Gap of an XYZ ferromagnet at its factorizing field on the kagome lattice

Spins ½ sit on the kagome lattice (each site has 4 neighbours). H sums a term h over the bonds: P + (2/3)Q, where P projects on 3|↑↑⟩ − 4|↓↓⟩ and Q on the singlet. Bound the least nonzero level Δ in the limit of large tori.

All bounds are rounded outwards (lower ones down, upper ones up). The percentage width comes from the printed bounds.

In Pauli matrices, h = 5/12 − (61/150)XX′ + (11/150)YY′ + (1/12)ZZ′ − (7/100)(Z + Z′). The two uniform products of |↑⟩ ± (√3/2)|↓⟩ have zero energy, and overlap by 1/7 per site.

Upper bounds. Call one ground state's spin 0 and the orthogonal spin 1. Then h gives 01 the energy 61/75 and 11 the energy 1/25, with amplitude 11/75 for 01 ↔ 10 and −2√3/25 for 01 ↔ 11. Waves of a few flips become orthogonal to both ground states on large tori. One flip spread evenly over all sites costs 4 × 24/25 = 96/25. The normalized uniform waves of one flip and two on bonds have the matrix [[96/25,−4√6/25], [−4√6/25,391/75]], whose lowest level gives Δ ≤ 3.74. The best one-flip Bloch wave found gives Δ ≤ 2.97. Bloch waves of all configurations within 1 move of one flip (9 per cell, 0.04 s) give 2.94, and 98.9% of the best one's weight is on single flips. Allowing up to 5 moves gains nothing in the first 3 digits.

Lower bounds come from H² ≥ γH. In H², products of disjoint bonds are ≥ 0, and adjacent ones obey {h,h′} ≥ −c(h + h′), with c set by the worse parity sector of three spins:
on ↓↑↑, ↑↓↑, ↑↑↓, ↓↓↓: h + h′ = [[52,−25,0,−36], [−25,50,−25,0], [0,−25,52,−36], [−36,0,−36,96]]/75, {h,h′} = [[1350,−1300,1921,−2628], [−1300,1250,−1300,1800], [1921,−1300,1350,−2628], [−2628,1800,−2628,4608]]/5625, c = 0.1464 ≤ 0.147
Also (2/3)h ≤ h² ≤ h. So each bond is left with γ = 2/3 − 6 × 0.147 ≈ −0.22, which proves nothing.

Knabe's argument squares the star of bonds at each site, which counts each adjacent pair once and each h² twice. The star of 4 has gap ≥ 0.766 (a root of 5625x⁴ − 45300x³ + 125113x² − 137602x + 50424). Then each bond is left with γ = 0.766 + 0.766 − 1, and Δ ≥ 0.532.
The triangles of bonds have gap 34/25. Square each instead, correct the count of h², and pay c for the adjacent pairs left over. Then each bond is left with γ = 1 × 1.36 − 4 × 0.147, and Δ ≥ 0.772.

A semidefinite program instead splits H² − γH, sharing out its nearby products and each P and Q among clusters so that every cluster's operator is ≥ 0:
clusters added | shapes so far | unknown weights | Δ ≥ | seconds
three connected sites | 2 | 4 | 0.898 | 0.02
a site with its neighbours and all their mutual bonds | 3 | 13 | 1.33 | 0.05
loops of 3 and 6 sites | 4 | 18 | 1.60 | 0.1
all connected sets of 4 | 7 | 40 | 1.63 | 0.1
all connected sets of 5 | 15 | 137 | 2.09 | 0.4
two loops with a common bond, up to 7 sites | 16 | 163 | 2.83 | 0.6
Without the products of disjoint bonds, the last row would give 1.29.

So 2.83 ≤ Δ ≤ 2.94, a width of 3.7% of the upper bound.